29 free fermions in a decomino

A B · ·
· C D E
F G H I
J · · ·

A to J are unit squares. Spinless fermions fill the lowest 29 levels λₙ of the continuum −∇² in their union, which has hard walls. Bound each level and the total energy. What would spin change?

Bounds are rounded outwards (lower ones down, upper ones up). Gaps and percentages come from the printed bounds.

With area 10, the Li–Yau bound on the sum is 2π×29²/10 ≥ 528.4. Cutting the region into rectangles, and freeing each side that isn't entirely wall, lowers every level. A rectangle's levels are π² times the sum of (half-waves/length)² along x and y:

piece | size | hard on | levels/π²
A | 1×1 | left, bottom, top | (1/2)² + 1 = 5/4; (3/2)² + 1 = 13/4; too high: (1/2)² + 2² = 17/4
BCG | 1×3 | bottom, top | 0 + (1/3)² = 1/9; 0 + (2/3)² = 4/9; 0 + 1 = 1; 1 + (1/3)² = 10/9; 1 + (2/3)² = 13/9; 0 + (4/3)² = 16/9; 1 + 1 = 2; 0 + (5/3)² = 25/9; 1 + (4/3)² = 25/9; 1 + (5/3)² = 34/9; 0 + 2² = 4; too high: 2² + (1/3)² = 37/9
DEHI | 2×2 | right, bottom, top | (1/4)² + (1/2)² = 5/16; (3/4)² + (1/2)² = 13/16; (1/4)² + 1 = 17/16; (3/4)² + 1 = 25/16; (5/4)² + (1/2)² = 29/16; (1/4)² + (3/2)² = 37/16; (5/4)² + 1 = 41/16; (3/4)² + (3/2)² = 45/16; (7/4)² + (1/2)² = 53/16; (5/4)² + (3/2)² = 61/16; (1/4)² + 2² = 65/16; (7/4)² + 1 = 65/16; too high: (3/4)² + 2² = 73/16
FJ | 1×2 | left, bottom, top | (1/2)² + (1/2)² = 1/2; (1/2)² + 1 = 5/4; (1/2)² + (3/2)² = 5/2; (3/2)² + (1/2)² = 5/2; (3/2)² + 1 = 13/4; too high: (1/2)² + 2² = 17/4

Hard partitions raise every level:

piece | size | levels/π²
AB | 2×1 | (1/2)² + 1 = 5/4; 1 + 1 = 2; (3/2)² + 1 = 13/4; (1/2)² + 2² = 17/4; 1 + 2² = 5; 2² + 1 = 5; too high: (3/2)² + 2² = 25/4
CDEGHI | 3×2 | (1/3)² + (1/2)² = 13/36; (2/3)² + (1/2)² = 25/36; (1/3)² + 1 = 10/9; 1 + (1/2)² = 5/4; (2/3)² + 1 = 13/9; 1 + 1 = 2; (4/3)² + (1/2)² = 73/36; (1/3)² + (3/2)² = 85/36; (2/3)² + (3/2)² = 97/36; (4/3)² + 1 = 25/9; (5/3)² + (1/2)² = 109/36; 1 + (3/2)² = 13/4; (5/3)² + 1 = 34/9; (4/3)² + (3/2)² = 145/36; (1/3)² + 2² = 37/9; 2² + (1/2)² = 17/4; (2/3)² + 2² = 40/9; 1 + 2² = 5; 2² + 1 = 5; too high: (5/3)² + (3/2)² = 181/36
FJ | 1×2 | 1 + (1/2)² = 5/4; 1 + 1 = 2; 1 + (3/2)² = 13/4; 2² + (1/2)² = 17/4; 1 + 2² = 5; 2² + 1 = 5; too high: 2² + (3/2)² = 25/4

Crouzeix–Raviart levels μₙ on triangles of diameter at most h give 1/λₙ ≤ 1/μₙ + (0.1893h)² (Liu). This proves λ₃₃ ≥ 51.6, which lets the Lehmann–Goerisch method turn 32 piecewise polynomial Ritz functions into lower bounds. Level by level, there are four lower bounds and two upper ones:

n | ≥ cut | ≥ enclosing 4×4 box | ≥ Liu | ≥ Lehmann | ≤ Ritz | ≤ partitioned
1 | 1.09 | 1.23 | 3.39 | 3.4044 | 3.4045 | 3.57
2 | 3.08 | 3.08 | 6.23 | 6.2721 | 6.2722 | 6.86
3 | 4.38 | 3.08 | 8.78 | 8.8782 | 8.8784 | 10.97
4 | 4.93 | 4.93 | 9.68 | 9.7729 | 9.7730 | 12.34
5 | 8.01 | 6.16 | 11.10 | 11.1690 | 11.1691 | 12.34
6 | 9.86 | 6.16 | 12.11 | 12.1920 | 12.1921 | 12.34
7 | 10.48 | 8.01 | 13.41 | 13.4957 | 13.4959 | 14.26
8 | 10.96 | 8.01 | 16.52 | 16.6458 | 16.6459 | 19.74
9 | 12.33 | 10.48 | 16.94 | 17.0573 | 17.0574 | 19.74
10 | 12.33 | 10.48 | 19.60 | 19.7392 | 19.7393 | 19.74
11 | 14.25 | 11.10 | 19.64 | 19.8177 | 19.8178 | 20.02
12 | 15.42 | 12.33 | 22.13 | 22.3858 | 22.3859 | 23.31
13 | 17.54 | 12.33 | 24.53 | 24.7995 | 24.7996 | 26.60
14 | 17.88 | 15.42 | 24.85 | 25.1043 | 25.1045 | 27.42
15 | 19.73 | 15.42 | 27.52 | 27.8898 | 27.8901 | 29.89
16 | 22.82 | 16.03 | 29.20 | 29.5532 | 29.5536 | 32.08
17 | 24.67 | 16.03 | 30.28 | 30.7382 | 30.7386 | 32.08
18 | 24.67 | 17.88 | 30.84 | 31.2521 | 31.2525 | 32.08
19 | 25.29 | 17.88 | 31.72 | 32.2301 | 32.2307 | 37.29
20 | 27.41 | 19.73 | 33.73 | 34.2361 | 34.2370 | 39.76
21 | 27.41 | 20.97 | 36.20 | 36.8561 | 36.8575 | 40.58
22 | 27.75 | 20.97 | 38.35 | 38.9993 | 39.0021 | 41.95
23 | 32.07 | 22.82 | 39.35 | 40.1441 | 40.1465 | 41.95
24 | 32.07 | 22.82 | 40.14 | 40.9135 | 40.9166 | 41.95
25 | 32.69 | 24.67 | 41.26 | 42.0737 | 42.0774 | 43.87
26 | 37.28 | 24.67 | 44.06 | 44.9237 | 44.9308 | 49.35
27 | 37.62 | 25.29 | 44.98 | 45.8517 | 45.8617 | 49.35
28 | 39.47 | 25.29 | 45.24 | 46.1197 | 46.1304 | 49.35
29 | 40.09 | 27.75 | 45.42 | 46.3067 | 46.3170 | 49.35

Below, bracketing sums the cut and partitioned columns, and the finer Liu row and the last row sum theirs. The other rows are separate runs. Rows with a polynomial degree use Lehmann–Goerisch and Ritz, on meshes that are plain or graded towards the re-entrant corners. Liu's totals are compared with the last upper bound.

method | size | total ≥ | total ≤ | gap/upper | time
bracketing | 4 and 3 pieces | 593 | 841 | 29% | –
Liu, h = 0.35 | 444 edges | 633.9 | – | 19% | 60 ms
Liu, h = 0.088 | 7536 edges | 767.2 | – | 1.5% | 1.0 s
degree 2 | 125 functions | no bound, as Ritz value 32 is 58.33 | 840.2 | – | 8 ms
degree 3 | 307 functions | 720 | 786 | 8.4% | 30 ms
degree 3, graded | 715 functions | 738 | 784 | 5.9% | 60 ms
degree 5, graded | 3231 functions | 778.821 | 778.879 | 0.0074% | 0.3 s

With spin ½, the 29 particles can share orbitals.

up, down | lower | upper | share of the polarized energy
28, 1 | 735.91 | 735.97 | 94%
27, 2 | 696.07 | 696.11 | 89%
26, 3 | 659.09 | 659.13 | 85%
25, 4 | 623.94 | 623.97 | 80%
24, 5 | 593.04 | 593.06 | 76%
23, 6 | 564.32 | 564.34 | 72%
22, 7 | 537.67 | 537.69 | 69%
21, 8 | 515.31 | 515.33 | 66%
20, 9 | 495.52 | 495.53 | 64%
19, 10 | 481.02 | 481.03 | 62%
18, 11 | 468.61 | 468.62 | 60%
17, 12 | 459.74 | 459.75 | 59%
16, 13 | 453.80 | 453.82 | 58%
15, 14 | 449.35 | 449.37 | 58%